How low can the lattice energy of rigid-ion MoO₃ be, over all crystal structures?

Ions are modelled as classical hard spheres with central point charges: Mo⁶⁺ of radius 0.45 Å and O²⁻ of radius 1.4 Å. Two ions that don't overlap have the energy Z_i Z_j/r, with r in Å, so the unit is e²/(4πε₀ Å), about 14.4 eV. The radii only define a model, which needn't reproduce a real compound. Bound E₀, the infimum of the Ewald energy per formula unit over all periodic arrangements with the composition MoO₃, at any density and with any cell.

Bounds are rounded outwards (lower ones down, upper ones up). Gaps and the bounds on M come from the printed energy bounds.

Onsager spreads each charge over its ion's surface. By Newton's theorem no pair energy changes, and the total with the self-energies Z²/(2R) is a nonnegative field energy. So E₀ ≥ −(36/0.45 + 12/1.4)/2 ≈ −(80 + 8.5714)/2 ≥ −44.3. Shells of like sign may overlap, since that only lowers their repulsion. So the cations' shells can grow by δ if the anions' shrink by δ. The best δ solves 36/(0.45 + δ)² = 12/(1.4 − δ)², and δ = 0.72 gives E₀ ≥ −(36/1.17 + 12/0.68)/2 ≈ −(30.7692 + 17.6471)/2 ≥ −24.21.

The contact distances are Mo–Mo 0.9, Mo–O 1.85, O–O 2.8, and the radius ratio is 0.32. Each structure type (or its antitype) below has its free parameters tuned within a range and is shrunk until ions touch. Only the nearest shells are listed.
type | O around Mo | touching, to 0.5% | volume (Å³) | E, at most
ReO₃ | 6 at 1.98, 24 at 4.43 | O–O | 62.1 | −18.08
Y(OH)₃ (c/a = 0.75) | 3 at 2.04, 6 at 2.65 | O–O | 55.3 | −15.92
Na₃As (c/a = 1.6) | 2 at 2.28, 3 at 2.66 | O–O | 67.7 | −14.62
Li₃N (c/a = 0.9) | 2 at 2.18, 6 at 2.80 | O–O | 88.9 | −14.59
BiF₃ | 8 at 2.80, 6 at 3.23 | O–O | 67.6 | −13.68
AuCu₃ | 12 at 2.80, 24 at 4.85 | O–O | 62.1 | −13.66
The first is Pm-3m with a = 3.960, Mo at (0, 0, 0), O at (1/2, 0, 0).
The ReO₃ type lies 6.13 above the better smearing bound. No shells overlap in it, so all of that is field energy.

More generally, replace each pair energy by a smooth h_ij(r) that is no larger beyond contact. If the matrix of Fourier transforms ĥ_ij(k) is positive semidefinite, the sum of h over all pairs and self-pairs is a sum of squares over k, so E₀ ≥ −[h_MoMo(0) + 3h_OO(0)]/2. A semidefinite program takes h_ij as a Gaussian-smoothed pair energy plus a polynomial in r² times a Gaussian, and interval arithmetic verifies it. Its dual is the relaxed optimum, a set of neighbour shells (uncertified, and counted only above 0.02 neighbours) that no crystal need have. Gaps are relative to the best lattice energy found.
method | O touching Mo | h_MoMo(0), h_OO(0) | lower bound | gap | seconds (per Gaussian width)
ionic radii | – | 80.000, 2.857 | −44.3 | 145% | –
shifted radii | – | 30.769, 5.882 | −24.21 | 34% | –
degree 3 | 7.32 | 22.924, 5.595 | −19.86 | 9.8% | 0.3
degree 7 | 5.77 | 21.669, 5.586 | −19.22 | 6.3% | 0.4
degree 15 | 5.72 | 21.649, 5.569 | −19.18 | 6.1% | 0.8
degree 23 | 5.72 | 21.645, 5.569 | −19.18 | 6.1% | 1.7
So −19.18 ≤ E₀ ≤ −18.08.

nearest shells | relaxed optimum | ReO₃ type
Mo around Mo | 5.99 at 3.77, 10.2 at 4.76 | 6 at 3.96, 12 at 5.60
O around Mo | 5.72 at 1.85, 26.2 at 4.01 | 6 at 1.98, 24 at 4.43
O around O | 11.9 at 2.80, 15.6 at 4.33 | 8 at 2.80, 6 at 3.96
Without the hard cores between like charges, the bound falls to −21.78, and the optimum has O–O pairs at 1.81.

Write E = −12M/1.85, so that M is an effective Madelung constant at the contact distance. The ReO₃ type has M ≥ 2.78, and no arrangement of these ions has M > 2.96. Its unlike ions are held 1.9799 apart, and referred to that distance its unrounded energy gives the usual Madelung constant 2.9847.